The mixture A₅B₄C₂ in a one-dimensional trap, with contact forces

Five bosons A of mass 1, four bosons B of mass 1 and two bosons C of mass 4 move in ℝ, each with p²/2m + ½mx² (ħ = ω = 1). A pair at distance r has V = 0 for AA, V = −0.5δ(r) for AB, V = δ(r) for AC, V = 0.5δ(r) for BB, V = 0.5δ(r) for BC and V = 0.25δ(r) for CC. E is the ground-state energy.

Bounds, including those on the pairs' levels, are rounded outwards (lower ones down, upper ones up); a tiny safety margin can shift even round values. The gap and percentages come from the printed numbers.

The total mass is 5 + 4 + 8 = 17. Post's identity makes H − 1/2 a sum of pair terms ½wp² + ½kr² + V, with k = mm′/17 and w = (m + m′)²/(17mm′). For gδ(r) the lowest level is η√(wk), where 2Γ(¾ − η/2)/Γ(¼ − η/2) = −γ and γ = g/(w³k)^¼.
pair | number | k | w | √(wk) | γ | η | level ≥
AA | 10 | 1/17 | 4/17 | 0.1176 | 0 | 0.5000 | 0.0588
AB | 20 | 1/17 | 4/17 | 0.11765 | −3.0052038 | −4.48848 | −0.5281
AC | 10 | 4/17 | 25/68 | 0.29412 | 3.041 | 1.19209 | 0.3506
BB | 6 | 1/17 | 4/17 | 0.11765 | 3.0052 | 1.18925 | 0.1399
BC | 8 | 4/17 | 25/68 | 0.2941 | 1.5205 | 1.0077 | 0.2963
CC | 1 | 16/17 | 4/17 | 0.4706 | 0.7513 | 0.8209 | 0.3863
So E ≥ 0.5 + 10 × 0.0588 − 20 × 0.5281 + 10 × 0.3506 + 6 × 0.1399 + 8 × 0.2963 + 0.3863 = −2.3719.

The internal kinetic energy of A₅, B₄ and C₂ can be reshared, since any normalized mix of pᵢ − P/N, pⱼ − P′/N′ and two species' relative momentum is conjugate to r, with P and P′ their total momenta. A share s from N bosons of total mass M gives like pairs w = 4s/M, and n unlike pairs √w = Σ√(s(N − 1)²/Mn) + √((M + M′)²/17MM′n). A gives 0.034 (was 5/17) to AA, 0.766 (was 4/17) to AB and 0.2 (was 8/17) to AC; B gives 0.79 (was 5/17) to AB, 0.102 (was 4/17) to BB and 0.108 (was 8/17) to BC; C gives 0.496 (was 5/17) to AC, 0.259 (was 4/17) to BC and 0.245 (was 8/17) to CC (0.15 s to optimize).
pair | w, rounded down | √(wk) | γ | η | level ≥
AA | 0.034 × 4/5 ≥ 0.027200 | 0.04000 | 0 | 0.5000 | 0.0199
AB | [√(0.766 × 4/25) + √(0.79 × 9/80) + √(81/6800)]² ≥ 0.57357 | 0.1837 | −1.54043 | −1.0979 | −0.2017
AC | [√(0.2 × 8/25) + √(0.496 × 1/80) + √(169/6800)]² ≥ 0.23948 | 0.2374 | 4.194 | 1.2628 | 0.2997
BB | 0.102 × 1 ≥ 0.10200 | 0.07746 | 5.625 | 1.3163 | 0.1019
BC | [√(0.108 × 9/32) + √(0.259 × 1/64) + √(9/272)]² ≥ 0.17623 | 0.2036 | 2.639 | 1.1572 | 0.2356
CC | 0.245 × 1/2 ≥ 0.12250 | 0.3395 | 1.226 | 0.9477 | 0.3217
Now E ≥ 0.5 + 10 × 0.0199 − 20 × 0.2017 + 10 × 0.2997 + 6 × 0.1019 + 8 × 0.2356 + 0.3217 = 2.4799.

From above take exp(−½Σar²), with a = 0.098 for AA, 0.18 for AB, 0.0088 for AC, 0.003 for BB, 0.076 for BC and 0.96 for CC. A pair has ⟨r²⟩ = (1/2)R and ⟨δ⟩ = 1/√(πR), where R is its resistance in a network of conductances a. Modes within A have stiffness 5 × 0.098 + 4 × 0.18 + 2 × 0.0088 = 1.2276, within B have stiffness 5 × 0.18 + 4 × 0.003 + 2 × 0.076 = 1.064 and within C have stiffness 5 × 0.0088 + 4 × 0.076 + 2 × 0.96 = 2.268. Energies are rounded up.
pair | R | (1/4)a(1/m + 1/m′) | (1/4)kR | ⟨V⟩ | all such pairs
AA | 2/1.2276 ≈ 1.629 | 0.0490 | 0.0240 | 0 | 0.7300
AB | (4/5)/1.2276 + (3/4)/1.064 + 1/3.677 ≈ 1.629 | 0.0900 | 0.0240 | −0.2210 | −2.1400
AC | (4/5)/1.2276 + (1/2)/2.268 + 1/0.60815 ≈ 2.5165 | 0.0028 | 0.1481 | 0.3557 | 5.0660
BB | 2/1.064 ≈ 1.880 | 0.0015 | 0.0277 | 0.2058 | 1.4100
BC | (3/4)/1.064 + (1/2)/2.268 + 1/0.6939 ≈ 2.3665 | 0.0238 | 0.1393 | 0.1834 | 2.7720
CC | 2/2.268 ≈ 0.8818 | 0.1200 | 0.2075 | 0.1503 | 0.4778
With the centre of mass, E ≤ 8.8158.

So 2.4799 ≤ E ≤ 8.8158. The gap 6.3359 is 59% of the trial state's Σ|⟨V⟩| = 10.8, and resharing closed 43% of Post's. Gaussians of the unrounded widths overshoot the reshared levels by totals of 0.0827 for AA, 1.8550 for AB, 2.2789 for AC, 0.8710 for BB, 0.8458 for BC and 0.0708 for CC, leaving 0.3317 for the trial state's extra kinetic energy and rounding. Whether E is above the free 5.5 stays open.

Changing only AB gives:
V for AB | A's share to AB | Post | reshared | upper
0.5δ(r) | 0.29 | 10.988 | 11.076 | 15.432
−0.25δ(r) | 0.51 | 5.750 | 6.527 | 10.833
−δ(r) | 0.951 | −34.294 | −9.389 | 3.072